Bounds on ground-state correlations in the ionic t–V model on a chain with triangles, four-rings and four sites per cell at n = 1/2

Spinless fermions move on an infinite one-dimensional lattice with sites A, B, C and D in each cell. Each cell's bonds, with the far end's cell offset in brackets, are of five types:
  α: A–B, A–D
  β: A–C
  γ: B–D
  δ: A–A(1)
  ζ: C–C(1)
Coordination numbers are 5 for A, 2 for B and D, and 3 for C.

  H = Σ_bonds [−t T_ij + V q_i q_j] + Σ_sites ε q_i,

with T_ij = c†_i c_j + h.c. and q_i = n_i − ½. Here t = 1 and V = 1; ε = −2 on A; ε = 2 on B, C and D. There are n = 1/2 fermions per site, or 2 per cell, and e is the ground-state energy per site. What can be proved about ⟨q(C0)⟩ and ⟨q(A0) q(B0)⟩ and about other local means, in any ground state averaged over the translations and point symmetries of H? Sites are named by position, so B1 is site B of cell 1.

Bounds and proved ranges are rounded outwards (lower ends down, upper ends up). Percentages and ratios come from the printed numbers.

The state's expectation values (moments) have the given density, and obey four more kinds of constraint. Minimizing and maximizing a mean over all symmetric moments that do so is a semidefinite program, whose dual certifies the range.

Positivity: ⟨O†O⟩ ≥ 0 for every O on one bond, and for all linear combinations of the following. Operators are taken from windows: those of radius 0 to 4, counted in bonds, around the site B0 hold 1, 3, 6, 14 and 22 sites. The largest supplies c_i. That of radius 3 supplies n_i; c†_i c_j; c_i c_j; q_i c_j. Here a pair i, j is a bond. Adjoints are included. Positivity is also imposed for all O on the sites A0 B0 C0 D0 A1 C1. These involve 556 moments and give e ≥ −1.0079.

Energy: a ground state lies below every trial state. Uncorrelated sites, filled at random so as to minimize just the on-site terms, have energy −35/72. A Hartree–Fock state with about equal densities on equivalent sites gives e ≤ −0.9854. Matrix-product states of bond dimension 16, 40 and 100 give e ≤ −0.9863, −0.9893 and −0.9899. So the moments' energy is held below −0.9899.

Stationarity: ⟨[H, O]⟩ = 0 for every number-conserving O. A search among O of low degree gave 17 independent equations with no new moments, raising the bound to −1.0062. Of four simple examples, the three most violated without stationarity follow.
O = c†_i c_j − h.c., with i = C0, j = A0, gives after merging equivalent terms
  −2⟨q(A0)⟩ + 2⟨q(C0)⟩ + 4⟨T(A0,C0)⟩ + 2⟨T(B0,C0)⟩ − 2⟨q(B0) T(A0,C0)⟩ − 2⟨q(A1) T(A0,C0)⟩ + 2⟨q(C1) T(A0,C0)⟩ = 0.
From the best trial state's unrounded means these terms are about −0.650, −0.122, 1.136, −0.193, 0.040, −0.207 and −0.004, which cancel to three decimals. Without stationarity, the moments found at the lowest and highest ⟨q(C0)⟩ make it −0.34 and 0.35.
O = c†_i c_j − h.c., with i = B0, j = A0, gives after merging equivalent terms
  −2⟨q(A0)⟩ + 2⟨q(B0)⟩ + 3⟨T(A0,B0)⟩ + ⟨T(B0,C0)⟩ + ⟨T(B0,D0)⟩ + 2⟨T(B0,A1)⟩ − ⟨q(C0) T(A0,B0)⟩ − 2⟨q(A1) T(A0,B0)⟩ = 0.
From the best trial state's unrounded means these terms are about −0.650, −0.264, 0.856, −0.096, 0.736, −0.337, −0.013 and −0.232, which cancel to three decimals. Without stationarity, the moments found at the lowest and highest ⟨q(C0)⟩ make it −0.03 and −0.04.
O = q_k c†_i c_j − h.c., with i = A0, j = C0, k = B0, gives after merging equivalent terms
  2⟨q(A0) q(B0)⟩ + 0.25⟨T(A0,C0)⟩ − 2⟨q(B0) q(C0)⟩ − ⟨q(A0) T(B0,C0)⟩ − 4⟨q(B0) T(A0,C0)⟩ − ⟨q(B0) T(C0,D0)⟩ + 2⟨q(B0) T(A0,C1)⟩ − 2⟨q(B0) T(C0,A1)⟩ + ⟨q(B0) q(D0) T(A0,C0)⟩ + 2⟨q(B0) q(A1) T(A0,C0)⟩ − 2⟨q(B0) q(C1) T(A0,C0)⟩ = 0.
From the best trial state's unrounded means these terms are about −0.13, 0.07, −0.004, 0.07, 0.08, −0.05, 0.03, −0.005, −0.05, −0.02 and 0.01, which cancel to two decimals. Without stationarity, the moments found at the lowest and highest ⟨q(C0)⟩ make it −0.02 and 0.04.

Stability: the state is a ground state of H − μN for some chemical potential μ, so ⟨O†[H − μN, O]⟩ ≥ 0. This is imposed for linear combinations of one-site operators from the window of radius 3. Since μ is unknown, they have to conserve N. For Hermitian O it is the sum rule ⟨[O, [H, O]]⟩ ≥ 0:
  O = q(C0) gives ⟨T(A0,C0)⟩ + 2⟨T(C0,C1)⟩ ≥ 0.

The table has the proved ranges as constraints are added, and then as some are weakened again.
constraints | ⟨q(C0)⟩ | ⟨q(A0) q(B0)⟩ | seconds
single bonds and energy | −0.485 to 0.437 | −0.2500 to 0.2500 | 0.1
positivity and energy | −0.164 to 0.051 | −0.0939 to −0.0338 | 3
+ stationarity | −0.128 to 0.027 | −0.0811 to −0.0450 | 3
+ stability | −0.128 to 0.027 | −0.0811 to −0.0450 | 3
no energy ceiling | −0.461 to 0.433 | −0.2207 to 0.2500 | 2
no energy ceiling and no stability | −0.473 to 0.487 | −0.2231 to 0.2500 | 2
For ⟨q(C0)⟩, stationarity narrows the range by 28%. With no ceiling it is 5.8 times as wide, and there stability cuts 6.9% of the range. For ⟨q(A0) q(B0)⟩, stationarity narrows the range by 40%. With no ceiling it is 13 times as wide.

With all constraints, the proved ranges are these, beside uncertified values.
mean | bonds apart | proved range | best trial state | mean field
⟨q(C0)⟩ | 0 | −0.128 to 0.027 | −0.061 | −0.065
⟨q(B0)⟩ | 0 | −0.165 to −0.097 | −0.132 | −0.133
⟨q(A0)⟩ | 0 | 0.280 to 0.357 | 0.325 | 0.331
⟨T(A0,B0)⟩ | 1 | 0.231 to 0.348 | 0.285 | 0.282
⟨T(A0,C0)⟩ | 1 | 0.127 to 0.433 | 0.284 | 0.283
⟨T(B0,D0)⟩ | 1 | 0.645 to 0.805 | 0.736 | 0.734
⟨T(A0,A1)⟩ | 1 | 0.103 to 0.286 | 0.210 | 0.208
⟨T(C0,C1)⟩ | 1 | 0.393 to 0.647 | 0.553 | 0.565
⟨T(B0,C0)⟩ | 2 | −0.260 to 0.072 | −0.096 | −0.095
⟨T(A0,A2)⟩ | 2 | −0.164 to 0.112 | −0.048 | −0.050
⟨q(A0) q(B0)⟩ | 1 | −0.0811 to −0.0450 | −0.0640 | −0.0638
⟨q(A0) q(A1)⟩ | 1 | 0.033 to 0.131 | 0.090 | 0.099
⟨q(C0) q(C1)⟩ | 1 | −0.190 to −0.049 | −0.096 | −0.076
⟨q(B0) q(D0)⟩ | 1 | −0.153 to −0.085 | −0.118 | −0.117
⟨q(A0) q(C0)⟩ | 1 | −0.115 to 0.000 | −0.054 | −0.042
⟨q(C0) q(C2)⟩ | 2 | −0.148 to 0.181 | 0.017 | −0.0002

The ranges prove, for instance, ⟨q(A0)⟩ > ⟨q(C0)⟩, ⟨q(A0)⟩ > ⟨q(B0)⟩, ⟨T(B0,D0)⟩ > ⟨T(A0,B0)⟩ and ⟨T(B0,D0)⟩ > ⟨T(A0,C0)⟩. They exclude none of the mean-field values. The energy itself is known to 3.2% of the 0.5038 gained over the uncorrelated sites: −1.0062 ≤ e ≤ −0.9899.